Bounds on ground-state properties from bounds on energies

Example 1: MnH₂ (quartet), in 6-31G

MnH₂, linear at the metal. Its nuclei are fixed at these points, in Å:
Mn 0 0 0
H2 0 0 1.67
H3 0 0 −1.67
We keep 9 electrons in 22 localized ROHF/6-31G orbitals of the quartet, and freeze 18 core electrons. Filled in Hartree–Fock: 1 = d(Mn), 2 = σ(Mn–H2), 3 = σ(Mn–H3). Half filled: 4 = dxy(Mn), 5 = d′(Mn), 6 = dyz(Mn). Empty: 7 = dxz(Mn), 8 = σ*(H2–Mn–H3). Outer (empty, and beyond the valence shells): 9–20 = s, px, py, pz, px′, py′, pz′, dxy, dyz, dz², dxz, dx²−y² on Mn; 21 = s on H2; 22 = s on H3.

H is the Hamiltonian in these orbitals, defined by its integrals rounded to doubles, and E₀ is its lowest quartet energy, in this finite basis and not the continuum. Energies are in millihartree, measured from the Hartree–Fock energy, rounded to −1150.67350 hartree. Hartree–Fock means the solution that our iterations reach, which need not be the lowest. Bounds are proved, rounding errors included, and other numbers are only computed. The bounds are rounded outwards, and the windows between them come from the printed numbers. A solve can stop short of its optimum, usually by under 0.1 millihartree, so two solves of the same program can differ slightly.

A lower bound L comes from a semidefinite program that writes H − L as a sum of squares, plus terms that vanish at this electron number and spin. The P, Q and G conditions supply the squares O†O in which O is a sum of terms a_p a_q (P), of terms a†_p a†_q (Q), or of terms a†_p a_q and a constant (G). The T2′ condition supplies (C + u)†(C + u) + (C + v)(C + v)†, whose three-body parts cancel. Here C is a sum of cubic terms a†_p a_q a_r, and u and v are sums of single annihilators. We take the state with S_z = S, and use the terms of T2′ that change S_z by ½. The dual program minimizes the energy over one- and two-electron density matrices that give the vanishing terms a zero mean and no allowed square a negative one. No real state need have these relaxed density matrices.

An upper bound comes from a trial state, for which we try two or more choices of orbitals and starting point, suggested by a rough solve with T2′, and keep the most promising. Apart from the bound, we compute the state's second-order perturbation correction, from a random sample of its terms if there are too many to sum. After the rough solve, each solve starts near the trial state's density matrices or from an earlier solution, so a relaxed value that hardly affects the lower bound can stay too close to the trial state's.

A selected-CI trial state of about 1 million determinants in natural orbitals gives E₀ ≤ −122.42, and second-order perturbation theory would lower its energy by less than 0.01. P, Q and G give E₀ ≥ −171.83, so the window between the bounds is 49.41 wide. Adding T2′ gives E₀ ≥ −126.52, a window of 4.10.

To bound the mean of an observable A, let E(λ) be the lowest quartet energy of H + λ(A − m), where m is the trial state's mean, rounded. Every lowest quartet of H has E(λ) ≤ E₀ + λ(⟨A⟩ − m), and E₀ ≤ U = −122.42. So a lower bound L on E(λ) gives ⟨A⟩ ≥ m − (U − L)/λ if λ > 0, and ⟨A⟩ ≤ m + (U − L)/|λ| if λ < 0.

If the window is W at λ = 0 and L falls by χλ²/2, the best |λ| is √(2W/χ), which bounds ⟨A⟩ to within √(2Wχ). We estimate χ as 2σ²/Δ, where σ² is the squared norm of (A − m)ψ and Δ is its mean excitation energy, both within the determinants of the trial state ψ. Each solve also gives the relaxed mean of A, and so that of H itself, which is L − λ(relaxed mean of A − m). At the best λ this equals U. So we raise |λ| if it lies below U, and lower |λ| if it lies above. For each sign we stop when it is near U, when the relaxed mean of A is nearly at the end of its range, or after four tries.

Observable 1 is the occupation of outer s(Mn). Its mean is 0.000 in Hartree–Fock and m = 0.009 in the trial state. The relaxed density matrices give 0.020 with P, Q and G, and 0.012 with T2′. Here σ² = 0.0094 and Δ = 530, so χ ≈ 3.5×10⁻⁵.

With P, Q and G, W ≈ 49, so we start at |λ| = 1700 and expect ±0.059.
λ | relaxed mean of A | E(λ) ≥ | ⟨A⟩ | relaxed mean of H − U
1700 | 0.000 | −182.55 | ≥ m − 60.13/1700 ≥ −0.027 | −45
−1700 | 1.994 | −2951.82 | ≤ m + 2829.40/1700 ≤ 1.674 | 545
−430 | 1.874 | −445.88 | ≤ m + 323.46/430 ≤ 0.762 | 478
−120 | 0.096 | −176.06 | ≤ m + 53.64/120 ≤ 0.456 | −43
−220 | 0.478 | −200.82 | ≤ m + 78.40/220 ≤ 0.366 | 25
So −0.027 ≤ ⟨A⟩ ≤ 0.366. The lower end is no news, as A ≥ 0 in any state.

With T2′, W ≈ 4.1, so we start at |λ| = 480 and expect ±0.017.
λ | relaxed mean of A | E(λ) ≥ | ⟨A⟩ | relaxed mean of H − U
480 | 0.0021 | −128.56 | ≥ m − 6.14/480 ≥ −0.004 | −2.8
910 | 0.0010 | −131.81 | ≥ m − 9.39/910 ≥ −0.002 | −2.1
−480 | 1.9553 | −521.58 | ≤ m + 399.16/480 ≤ 0.841 | 535.1
−48 | 0.018 | −126.73 | ≤ m + 4.31/48 ≤ 0.099 | −3.9
−110 | 0.048 | −127.97 | ≤ m + 5.55/110 ≤ 0.060 | −1.3
−150 | 0.167 | −131.26 | ≤ m + 8.84/150 ≤ 0.068 | 14.9
So −0.002 ≤ ⟨A⟩ ≤ 0.060. The lower end is no news, as A ≥ 0 in any state.

Observable 2 is the probability n↑n↓ that dxz(Mn) holds two electrons. Its mean is 0.000 in Hartree–Fock and m = 0.000 in the trial state. The relaxed density matrices give 0.027 with P, Q and G, and 0.011 with T2′. Here σ² = 4.4×10⁻⁴ and Δ = 730, so χ ≈ 1.2×10⁻⁶.

With P, Q and G, W ≈ 49, so we start at |λ| = 9000 and expect ±0.011.
λ | relaxed mean of A | E(λ) ≥ | ⟨A⟩ | relaxed mean of H − U
9000 | 0.0000 | −171.38 | ≥ m − 48.96/9000 ≥ −0.006 | −49
−9000 | 0.9989 | −9081.77 | ≤ m + 8959.35/9000 ≤ 0.996 | 31
−6900 | 0.9983 | −6984.52 | ≤ m + 6862.10/6900 ≤ 0.995 | 26
−5400 | 0.9980 | −5486.85 | ≤ m + 5364.43/5400 ≤ 0.994 | 25
−4300 | 0.997 | −4389.37 | ≤ m + 4266.95/4300 ≤ 0.993 | 20
So −0.006 ≤ ⟨A⟩ ≤ 0.993. The lower end is no news, as A ≥ 0 in any state.

With T2′, W ≈ 4.1, so we start at |λ| = 2600 and expect ±0.0031.
λ | relaxed mean of A | E(λ) ≥ | ⟨A⟩ | relaxed mean of H − U
2600 | 0.0000 | −126.31 | ≥ m − 3.89/2600 ≥ −0.002 | −3.9
−2600 | 0.9969 | −2676.78 | ≤ m + 2554.36/2600 ≤ 0.983 | 37.6
−730 | 0.9920 | −815.79 | ≤ m + 693.37/730 ≤ 0.950 | 30.8
−220 | 0.982 | −311.47 | ≤ m + 189.05/220 ≤ 0.860 | 27.0
−72 | 0.937 | −167.99 | ≤ m + 45.57/72 ≤ 0.633 | 21.9
So −0.002 ≤ ⟨A⟩ ≤ 0.633. The lower end is no news, as A ≥ 0 in any state.

Observable 3 is the net charge of H3, from intrinsic atomic orbitals (built on a minimal ANO-RCC basis, with no 4p shell on Mn), with any outer orbital counted on its own atom. Its mean is −0.560 in Hartree–Fock and m = −0.515 in the trial state. The relaxed density matrices give −0.354 with P, Q and G, and −0.482 with T2′. Here σ² = 0.30 and Δ = 580, so χ ≈ 0.0010.

With P, Q and G, W ≈ 49, so we start at |λ| = 310 and expect ±0.31.
λ | relaxed mean of A | E(λ) ≥ | ⟨A⟩ | relaxed mean of H − U
310 | −0.824 | −216.00 | ≥ m − 93.58/310 ≥ −0.817 | 2
−310 | 0.199 | −327.87 | ≤ m + 205.45/310 ≤ 0.148 | 16
−260 | 0.144 | −293.57 | ≤ m + 171.15/260 ≤ 0.144 | 0
So −0.817 ≤ ⟨A⟩ ≤ 0.144.

With T2′, W ≈ 4.1, so we start at |λ| = 91 and expect ±0.091.
λ | relaxed mean of A | E(λ) ≥ | ⟨A⟩ | relaxed mean of H − U
91 | −0.648 | −132.08 | ≥ m − 9.66/91 ≥ −0.622 | 2.4
70 | −0.619 | −129.58 | ≥ m − 7.16/70 ≥ −0.618 | 0.1
−91 | −0.007 | −152.93 | ≤ m + 30.51/91 ≤ −0.179 | 15.7
−38 | −0.265 | −131.14 | ≤ m + 8.72/38 ≤ −0.285 | 0.8
So −0.618 ≤ ⟨A⟩ ≤ −0.285.

Observable 4 is the number of electrons in the outer orbitals. Its mean is 0.000 in Hartree–Fock and m = 0.072 in the trial state. The relaxed density matrices give 0.182 with P, Q and G, and 0.094 with T2′. Here σ² = 0.11 and Δ = 2100, so χ ≈ 1.0×10⁻⁴.

With P, Q and G, W ≈ 49, so we start at |λ| = 990 and expect ±0.099.
λ | relaxed mean of A | E(λ) ≥ | ⟨A⟩ | relaxed mean of H − U
990 | 0.028 | −183.40 | ≥ m − 60.98/990 ≥ 0.010 | −17
1200 | 0.023 | −193.19 | ≥ m − 70.77/1200 ≥ 0.013 | −12
1400 | 0.020 | −203.26 | ≥ m − 80.84/1400 ≥ 0.014 | −8
−990 | 6.169 | −3502.36 | ≤ m + 3379.94/990 ≤ 3.487 | 2656
−110 | 0.760 | −207.66 | ≤ m + 85.24/110 ≤ 0.847 | −10
So 0.014 ≤ ⟨A⟩ ≤ 0.847.

With T2′, W ≈ 4.1, so we start at |λ| = 290 and expect ±0.029.
λ | relaxed mean of A | E(λ) ≥ | ⟨A⟩ | relaxed mean of H − U
290 | 0.043 | −129.95 | ≥ m − 7.53/290 ≥ 0.046 | 0.9
−290 | 2.152 | −418.08 | ≤ m + 295.66/290 ≤ 1.092 | 307.5
−29 | 0.125 | −127.45 | ≤ m + 5.03/29 ≤ 0.246 | −3.5
−59 | 0.292 | −130.87 | ≤ m + 8.45/59 ≤ 0.216 | 4.5
−48 | 0.194 | −129.04 | ≤ m + 6.62/48 ≤ 0.210 | −0.8
So 0.046 ≤ ⟨A⟩ ≤ 0.210.

Observable 5 is the number of electrons in the orbitals that Hartree–Fock leaves empty. Its mean is 0.000 in Hartree–Fock and m = 1.163 in the trial state. The relaxed density matrices give 1.336 with P, Q and G, and 1.202 with T2′. Here σ² = 0.23 and Δ = 1300, so χ ≈ 3.5×10⁻⁴.

With P, Q and G, W ≈ 49, so we start at |λ| = 530 and expect ±0.19.
λ | relaxed mean of A | E(λ) ≥ | ⟨A⟩ | relaxed mean of H − U
530 | 0.048 | −688.98 | ≥ m − 566.56/530 ≥ 0.094 | 24
420 | 0.059 | −566.98 | ≥ m − 444.56/420 ≥ 0.104 | 19
350 | 0.070 | −490.07 | ≥ m − 367.65/350 ≥ 0.112 | 15
300 | 0.079 | −435.62 | ≥ m − 313.20/300 ≥ 0.119 | 12
−530 | 6.170 | −1611.89 | ≤ m + 1489.47/530 ≤ 3.974 | 1164
−91 | 2.059 | −222.96 | ≤ m + 100.54/91 ≤ 2.268 | −19
−130 | 2.373 | −263.41 | ≤ m + 140.99/130 ≤ 2.248 | 16
−110 | 2.191 | −241.22 | ≤ m + 118.80/110 ≤ 2.243 | −6
So 0.119 ≤ ⟨A⟩ ≤ 2.243.

With T2′, W ≈ 4.1, so we start at |λ| = 150 and expect ±0.054.
λ | relaxed mean of A | E(λ) ≥ | ⟨A⟩ | relaxed mean of H − U
150 | 0.089 | −257.90 | ≥ m − 135.48/150 ≥ 0.259 | 25.6
50 | 0.177 | −153.35 | ≥ m − 30.93/50 ≥ 0.544 | 18.4
20 | 0.773 | −127.70 | ≥ m − 5.28/20 ≥ 0.899 | 2.5
15 | 1.063 | −126.58 | ≥ m − 4.16/15 ≥ 0.885 | −2.7
−150 | 2.390 | −241.56 | ≤ m + 119.14/150 ≤ 1.958 | 64.9
−32 | 1.671 | −132.38 | ≤ m + 9.96/32 ≤ 1.475 | 6.3
−19 | 1.332 | −128.18 | ≤ m + 5.76/19 ≤ 1.467 | −2.5
−25 | 1.463 | −129.56 | ≤ m + 7.14/25 ≤ 1.449 | 0.4
So 0.899 ≤ ⟨A⟩ ≤ 1.449.

Example 2: H₉²⁺ as a straight chain with spacing 0.80 Å (doublet), in 6-31G

The definitions and methods carry over from above, with every symbol now referring to this example.

H₉²⁺, as a straight chain with spacing 0.80 Å. Its nuclei are fixed at these points, in Å:
H1 0 0 −3.2
H2 0 0 −2.4
H3 0 0 −1.6
H4 0 0 −0.8
H5 0 0 0
H6 0 0 0.8
H7 0 0 1.6
H8 0 0 2.4
H9 0 0 3.2
We keep all 7 electrons in 18 localized ROHF/6-31G orbitals of the doublet. Filled in Hartree–Fock: 1 = σ(H1–H2–H3), 2 = σ(H4–H5–H6), 3 = σ(H7–H8–H9). Half filled: 4 = s(H1) − s(H4) + s(H6) − s(H9). Empty: 5 = σ*(H1–H2), 6 = σ*(H2–H3–H4), 7 = σ*(H4–H5–H6), 8 = σ*(H6–H7–H8), 9 = σ*(H8–H9). Outer (empty, and beyond the valence shells): 10 = s on H1; 11 = s on H2; 12 = s on H3; 13 = s on H4; 14 = s on H5; 15 = s on H6; 16 = s on H7; 17 = s on H8; 18 = s on H9.

H is the Hamiltonian in these orbitals, defined by its integrals rounded to doubles, and E₀ is its lowest doublet energy, in this finite basis and not the continuum. Energies are in millihartree, measured from the Hartree–Fock energy, rounded to −3.86993 hartree.

A selected-CI trial state of about 200,000 determinants in natural orbitals gives E₀ ≤ −129.97, and second-order perturbation theory would lower its energy by less than 0.01. P, Q and G give E₀ ≥ −143.34, so the window between the bounds is 13.37 wide. Adding T2′ gives E₀ ≥ −130.37, a window of 0.40.

To bound the mean of an observable A, let E(λ) be the lowest doublet energy of H + λ(A − m), where m is the trial state's mean, rounded. Every lowest doublet of H has E(λ) ≤ E₀ + λ(⟨A⟩ − m), and E₀ ≤ U = −129.97.

Observable 1 is the net charge of H9, from intrinsic atomic orbitals (built on a minimal ANO-RCC basis), with any outer orbital counted on its own atom. Its mean is 0.477 in Hartree–Fock and m = 0.445 in the trial state. The relaxed density matrices give 0.442 with P, Q and G, and 0.445 with T2′. Here σ² = 0.15 and Δ = 820, so χ ≈ 3.7×10⁻⁴.

With P, Q and G, W ≈ 13, so we start at |λ| = 270 and expect ±0.098.
λ | relaxed mean of A | E(λ) ≥ | ⟨A⟩ | relaxed mean of H − U
270 | 0.120 | −186.74 | ≥ m − 56.77/270 ≥ 0.234 | 31
140 | 0.280 | −154.99 | ≥ m − 25.02/140 ≥ 0.266 | −2
−270 | 0.693 | −178.99 | ≤ m + 49.02/270 ≤ 0.627 | 18
−170 | 0.613 | −158.01 | ≤ m + 28.04/170 ≤ 0.610 | 1
So 0.266 ≤ ⟨A⟩ ≤ 0.610.

With T2′, W ≈ 0.40, so we start at |λ| = 46 and expect ±0.017.
λ | relaxed mean of A | E(λ) ≥ | ⟨A⟩ | relaxed mean of H − U
46 | 0.3924 | −131.58 | ≥ m − 1.61/46 ≥ 0.410 | 0.81
25 | 0.417 | −130.73 | ≥ m − 0.76/25 ≥ 0.414 | −0.06
−46 | 0.4951 | −131.53 | ≤ m + 1.56/46 ≤ 0.479 | 0.74
−26 | 0.474 | −130.74 | ≤ m + 0.77/26 ≤ 0.475 | −0.02
So 0.414 ≤ ⟨A⟩ ≤ 0.475.

Observable 2 is the number of electrons in the orbitals that Hartree–Fock leaves empty. Its mean is 0.000 in Hartree–Fock and m = 0.149 in the trial state. The relaxed density matrices give 0.168 with P, Q and G, and 0.151 with T2′. Here σ² = 0.23 and Δ = 1600, so χ ≈ 2.9×10⁻⁴.

With P, Q and G, W ≈ 13, so we start at |λ| = 300 and expect ±0.087.
λ | relaxed mean of A | E(λ) ≥ | ⟨A⟩ | relaxed mean of H − U
300 | 0.084 | −152.75 | ≥ m − 22.78/300 ≥ 0.073 | −3
350 | 0.077 | −156.17 | ≥ m − 26.20/350 ≥ 0.074 | −1
−300 | 1.206 | −245.64 | ≤ m + 115.67/300 ≤ 0.535 | 201
−64 | 0.210 | −145.82 | ≤ m + 15.85/64 ≤ 0.397 | −12
−130 | 0.282 | −151.95 | ≤ m + 21.98/130 ≤ 0.319 | −5
−150 | 0.316 | −154.92 | ≤ m + 24.95/150 ≤ 0.316 | 0
So 0.074 ≤ ⟨A⟩ ≤ 0.316.

With T2′, W ≈ 0.40, so we start at |λ| = 53 and expect ±0.015.
λ | relaxed mean of A | E(λ) ≥ | ⟨A⟩ | relaxed mean of H − U
53 | 0.1299 | −130.86 | ≥ m − 0.89/53 ≥ 0.132 | 0.12
46 | 0.1322 | −130.74 | ≥ m − 0.77/46 ≥ 0.132 | 0.00
−53 | 0.1777 | −131.14 | ≤ m + 1.17/53 ≤ 0.172 | 0.35
−38 | 0.170 | −130.77 | ≤ m + 0.80/38 ≤ 0.171 | 0.00
So 0.132 ≤ ⟨A⟩ ≤ 0.171.

Observable 3 is the number of electrons in the outer orbitals. Its mean is 0.000 in Hartree–Fock and m = 0.016 in the trial state. The relaxed density matrices give 0.019 with P, Q and G, and 0.016 with T2′. Here σ² = 0.021 and Δ = 2300, so χ ≈ 1.8×10⁻⁵.

With P, Q and G, W ≈ 13, so we start at |λ| = 1200 and expect ±0.022.
λ | relaxed mean of A | E(λ) ≥ | ⟨A⟩ | relaxed mean of H − U
1200 | 0.005 | −150.62 | ≥ m − 20.65/1200 ≥ −0.002 | −7
1900 | 0.0034 | −158.84 | ≥ m − 28.87/1900 ≥ 0.000 | −5
2400 | 0.0026 | −165.38 | ≥ m − 35.41/2400 ≥ 0.001 | −3
2700 | 0.0022 | −169.47 | ≥ m − 39.50/2700 ≥ 0.001 | −2
−1200 | 3.507 | −829.95 | ≤ m + 699.98/1200 ≤ 0.600 | 3489
−120 | 0.022 | −143.86 | ≤ m + 13.89/120 ≤ 0.132 | −13
−310 | 0.031 | −145.88 | ≤ m + 15.91/310 ≤ 0.068 | −11
−430 | 0.041 | −148.21 | ≤ m + 18.24/430 ≤ 0.059 | −7
So 0.001 ≤ ⟨A⟩ ≤ 0.059.

With T2′, W ≈ 0.40, so we start at |λ| = 210 and expect ±0.0038.
λ | relaxed mean of A | E(λ) ≥ | ⟨A⟩ | relaxed mean of H − U
210 | 0.0124 | −130.79 | ≥ m − 0.82/210 ≥ 0.012 | −0.06
−210 | 0.0214 | −130.89 | ≤ m + 0.92/210 ≤ 0.021 | 0.21
−170 | 0.0202 | −130.70 | ≤ m + 0.73/170 ≤ 0.021 | −0.02
So 0.012 ≤ ⟨A⟩ ≤ 0.021.

Observable 4 is the occupation of σ*(H4–H5–H6). Its mean is 0.000 in Hartree–Fock and m = 0.028 in the trial state. The relaxed density matrices give 0.030 with P, Q and G, and 0.028 with T2′. Here σ² = 0.035 and Δ = 2000, so χ ≈ 3.5×10⁻⁵.

With P, Q and G, W ≈ 13, so we start at |λ| = 860 and expect ±0.030.
λ | relaxed mean of A | E(λ) ≥ | ⟨A⟩ | relaxed mean of H − U
860 | 0.010 | −152.55 | ≥ m − 22.58/860 ≥ 0.001 | −7
1300 | 0.007 | −161.13 | ≥ m − 31.16/1300 ≥ 0.004 | −4
1600 | 0.0057 | −167.61 | ≥ m − 37.64/1600 ≥ 0.004 | −2
−860 | 0.822 | −310.44 | ≤ m + 180.47/860 ≤ 0.238 | 502
−110 | 0.036 | −143.89 | ≤ m + 13.92/110 ≤ 0.155 | −13
−300 | 0.056 | −147.17 | ≤ m + 17.20/300 ≤ 0.086 | −9
−380 | 0.070 | −149.92 | ≤ m + 19.95/380 ≤ 0.081 | −4
So 0.004 ≤ ⟨A⟩ ≤ 0.081.

With T2′, W ≈ 0.40, so we start at |λ| = 150 and expect ±0.0053.
λ | relaxed mean of A | E(λ) ≥ | ⟨A⟩ | relaxed mean of H − U
150 | 0.0222 | −130.82 | ≥ m − 0.85/150 ≥ 0.022 | 0.02
−150 | 0.0372 | −131.03 | ≤ m + 1.06/150 ≤ 0.036 | 0.32
−110 | 0.0345 | −130.72 | ≤ m + 0.75/110 ≤ 0.035 | −0.04
So 0.022 ≤ ⟨A⟩ ≤ 0.035.

Example 3: TiH⁻ with its Ti–H bond stretched to 2.40 Å (triplet), in 6-31G

The definitions and methods carry over from above, with every symbol now referring to this example.

TiH⁻, with its Ti–H bond stretched from 1.73 to 2.40 Å. Its nuclei are fixed at these points, in Å:
Ti 0 0 −0.104
H 0 0 2.296
We keep 6 electrons in 20 localized ROHF/6-31G orbitals of the triplet, and freeze 18 core electrons. Filled in Hartree–Fock: 1 = s(Ti), 2 = s(H). Half filled: 3 = d(Ti), 4 = d′(Ti). Empty: 5 = d′′(Ti), 6 = d′′′(Ti), 7 = dz²(Ti). Outer (empty, and beyond the valence shells): 8–19 = s, px, py, pz, px′, py′, pz′, dxy, dyz, dz², dxz, dx²−y² on Ti; 20 = s on H.

H is the Hamiltonian in these orbitals, defined by its integrals rounded to doubles, and E₀ is its lowest triplet energy, in this finite basis and not the continuum. Energies are in millihartree, measured from the Hartree–Fock energy, rounded to −848.86295 hartree.

A selected-CI trial state of about 200,000 determinants in natural orbitals gives E₀ ≤ −55.28, and second-order perturbation theory would lower its energy by 0.01. P, Q and G give E₀ ≥ −77.17, so the window between the bounds is 21.89 wide. Adding T2′ gives E₀ ≥ −57.44, a window of 2.16.

To bound the mean of an observable A, let E(λ) be the lowest triplet energy of H + λ(A − m), where m is the trial state's mean, rounded. Every lowest triplet of H has E(λ) ≤ E₀ + λ(⟨A⟩ − m), and E₀ ≤ U = −55.28.

Observable 1 is the net charge of Ti, from intrinsic atomic orbitals (built on a minimal ANO-RCC basis, with no 4p shell on Ti), with any outer orbital counted on its own atom. Its mean is −0.065 in Hartree–Fock and m = −0.146 in the trial state. The relaxed density matrices give −0.257 with P, Q and G, and −0.165 with T2′. Here σ² = 0.16 and Δ = 400, so χ ≈ 8.0×10⁻⁴.

With P, Q and G, W ≈ 22, so we start at |λ| = 230 and expect ±0.19.
λ | relaxed mean of A | E(λ) ≥ | ⟨A⟩ | relaxed mean of H − U
230 | −1.272 | −242.95 | ≥ m − 187.67/230 ≥ −0.962 | 71
100 | −0.910 | −115.87 | ≥ m − 60.59/100 ≥ −0.752 | 16
74 | −0.718 | −98.36 | ≥ m − 43.08/74 ≥ −0.729 | −1
−230 | −0.045 | −85.08 | ≤ m + 29.80/230 ≤ −0.016 | −7
−280 | −0.032 | −90.46 | ≤ m + 35.18/280 ≤ −0.020 | −3
So −0.729 ≤ ⟨A⟩ ≤ −0.020.

With T2′, W ≈ 2.2, so we start at |λ| = 74 and expect ±0.059.
λ | relaxed mean of A | E(λ) ≥ | ⟨A⟩ | relaxed mean of H − U
74 | −0.683 | −70.50 | ≥ m − 15.22/74 ≥ −0.352 | 24.5
19 | −0.205 | −58.12 | ≥ m − 2.84/19 ≥ −0.296 | −1.7
33 | −0.253 | −59.25 | ≥ m − 3.97/33 ≥ −0.267 | −0.4
39 | −0.281 | −59.96 | ≥ m − 4.68/39 ≥ −0.266 | 0.6
−74 | −0.091 | −59.21 | ≤ m + 3.93/74 ≤ −0.092 | 0.1
So −0.266 ≤ ⟨A⟩ ≤ −0.092.

Observable 2 is the number of electrons in the outer orbitals. Its mean is 0.000 in Hartree–Fock and m = 0.221 in the trial state. The relaxed density matrices give 0.406 with P, Q and G, and 0.261 with T2′. Here σ² = 0.38 and Δ = 470, so χ ≈ 0.0016.

With P, Q and G, W ≈ 22, so we start at |λ| = 170 and expect ±0.27.
λ | relaxed mean of A | E(λ) ≥ | ⟨A⟩ | relaxed mean of H − U
170 | 0.090 | −83.77 | ≥ m − 28.49/170 ≥ 0.053 | −6
210 | 0.075 | −89.35 | ≥ m − 34.07/210 ≥ 0.058 | −3
−170 | 2.731 | −323.03 | ≤ m + 267.75/170 ≤ 1.796 | 159
−53 | 1.216 | −106.17 | ≤ m + 50.89/53 ≤ 1.182 | 2
So 0.058 ≤ ⟨A⟩ ≤ 1.182.

With T2′, W ≈ 2.2, so we start at |λ| = 52 and expect ±0.084.
λ | relaxed mean of A | E(λ) ≥ | ⟨A⟩ | relaxed mean of H − U
52 | 0.140 | −59.12 | ≥ m − 3.84/52 ≥ 0.147 | 0.4
−52 | 1.202 | −78.54 | ≤ m + 23.26/52 ≤ 0.669 | 27.8
−12 | 0.332 | −58.27 | ≤ m + 2.99/12 ≤ 0.471 | −1.7
−20 | 0.425 | −59.50 | ≤ m + 4.22/20 ≤ 0.432 | −0.1
So 0.147 ≤ ⟨A⟩ ≤ 0.432.

Observable 3 is the number of electrons in the orbitals that Hartree–Fock leaves empty. Its mean is 0.000 in Hartree–Fock and m = 1.241 in the trial state. The relaxed density matrices give 1.593 with P, Q and G, and 1.316 with T2′. Here σ² = 0.42 and Δ = 430, so χ ≈ 0.0020.

With P, Q and G, W ≈ 22, so we start at |λ| = 150 and expect ±0.30.
λ | relaxed mean of A | E(λ) ≥ | ⟨A⟩ | relaxed mean of H − U
150 | 0.089 | −224.18 | ≥ m − 168.90/150 ≥ 0.115 | 4
−150 | 4.652 | −417.75 | ≤ m + 362.47/150 ≤ 3.658 | 149
−49 | 3.065 | −140.07 | ≤ m + 84.79/49 ≤ 2.972 | 5
So 0.115 ≤ ⟨A⟩ ≤ 2.972.

With T2′, W ≈ 2.2, so we start at |λ| = 47 and expect ±0.094.
λ | relaxed mean of A | E(λ) ≥ | ⟨A⟩ | relaxed mean of H − U
47 | 0.154 | −102.99 | ≥ m − 47.71/47 ≥ 0.225 | 3.4
28 | 0.194 | −82.67 | ≥ m − 27.39/28 ≥ 0.262 | 1.9
20 | 0.222 | −74.41 | ≥ m − 19.13/20 ≥ 0.284 | 1.2
16 | 0.241 | −70.36 | ≥ m − 15.08/16 ≥ 0.298 | 0.9
−47 | 3.027 | −113.57 | ≤ m + 58.29/47 ≤ 2.482 | 25.7
−12 | 2.256 | −67.16 | ≤ m + 11.88/12 ≤ 2.231 | 0.3
So 0.298 ≤ ⟨A⟩ ≤ 2.231.

Observable 4 is the occupation of d(Ti). Its mean is 1.000 in Hartree–Fock and m = 0.497 in the trial state. The relaxed density matrices give 0.452 with P, Q and G, and 0.485 with T2′. Here σ² = 0.25 and Δ = 38, so χ ≈ 0.013.

With P, Q and G, W ≈ 22, so we start at |λ| = 58 and expect ±0.76.
λ | relaxed mean of A | E(λ) ≥ | ⟨A⟩ | relaxed mean of H − U
58 | 0.022 | −100.46 | ≥ m − 45.18/58 ≥ −0.282 | −18
140 | 0.005 | −140.38 | ≥ m − 85.10/140 ≥ −0.111 | −16
290 | 0.002 | −214.55 | ≥ m − 159.27/290 ≥ −0.053 | −16
−58 | 0.971 | −97.89 | ≤ m + 42.61/58 ≤ 1.232 | −15
−110 | 1.411 | −129.37 | ≤ m + 74.09/110 ≤ 1.171 | 26
−85 | 1.062 | −111.74 | ≤ m + 56.46/85 ≤ 1.162 | −8
−94 | 1.136 | −117.18 | ≤ m + 61.90/94 ≤ 1.156 | −2
So −0.053 ≤ ⟨A⟩ ≤ 1.156. The lower end is no news, as A ≥ 0 in any state.

With T2′, W ≈ 2.2, so we start at |λ| = 18 and expect ±0.24.
λ | relaxed mean of A | E(λ) ≥ | ⟨A⟩ | relaxed mean of H − U
18 | 0.028 | −64.09 | ≥ m − 8.81/18 ≥ 0.007 | −0.4
−18 | 0.963 | −63.86 | ≤ m + 8.58/18 ≤ 0.974 | −0.2
So 0.007 ≤ ⟨A⟩ ≤ 0.974.

Observable 5 is the dipole moment along z, about the origin, in atomic units, with the nuclei and any core included. Its mean is 0.243 in Hartree–Fock and m = −0.086 in the trial state. The relaxed density matrices give −0.097 with P, Q and G, and −0.095 with T2′. Here σ² = 12 and Δ = 240, so χ ≈ 0.10.

With P, Q and G, W ≈ 22, so we start at |λ| = 21 and expect ±2.1.
λ | relaxed mean of A | E(λ) ≥ | ⟨A⟩ | relaxed mean of H − U
21 | −2.523 | −102.82 | ≥ m − 47.54/21 ≥ −2.350 | 4
−21 | 2.376 | −102.70 | ≤ m + 47.42/21 ≤ 2.173 | 4
So −2.350 ≤ ⟨A⟩ ≤ 2.173.

With T2′, W ≈ 2.2, so we start at |λ| = 6.6 and expect ±0.66.
λ | relaxed mean of A | E(λ) ≥ | ⟨A⟩ | relaxed mean of H − U
6.6 | −0.916 | −60.20 | ≥ m − 4.92/6.6 ≥ −0.832 | 0.6
−6.6 | 0.738 | −60.10 | ≤ m + 4.82/6.6 ≤ 0.645 | 0.6
−5.8 | 0.637 | −59.48 | ≤ m + 4.20/5.8 ≤ 0.639 | 0.0
So −0.832 ≤ ⟨A⟩ ≤ 0.639.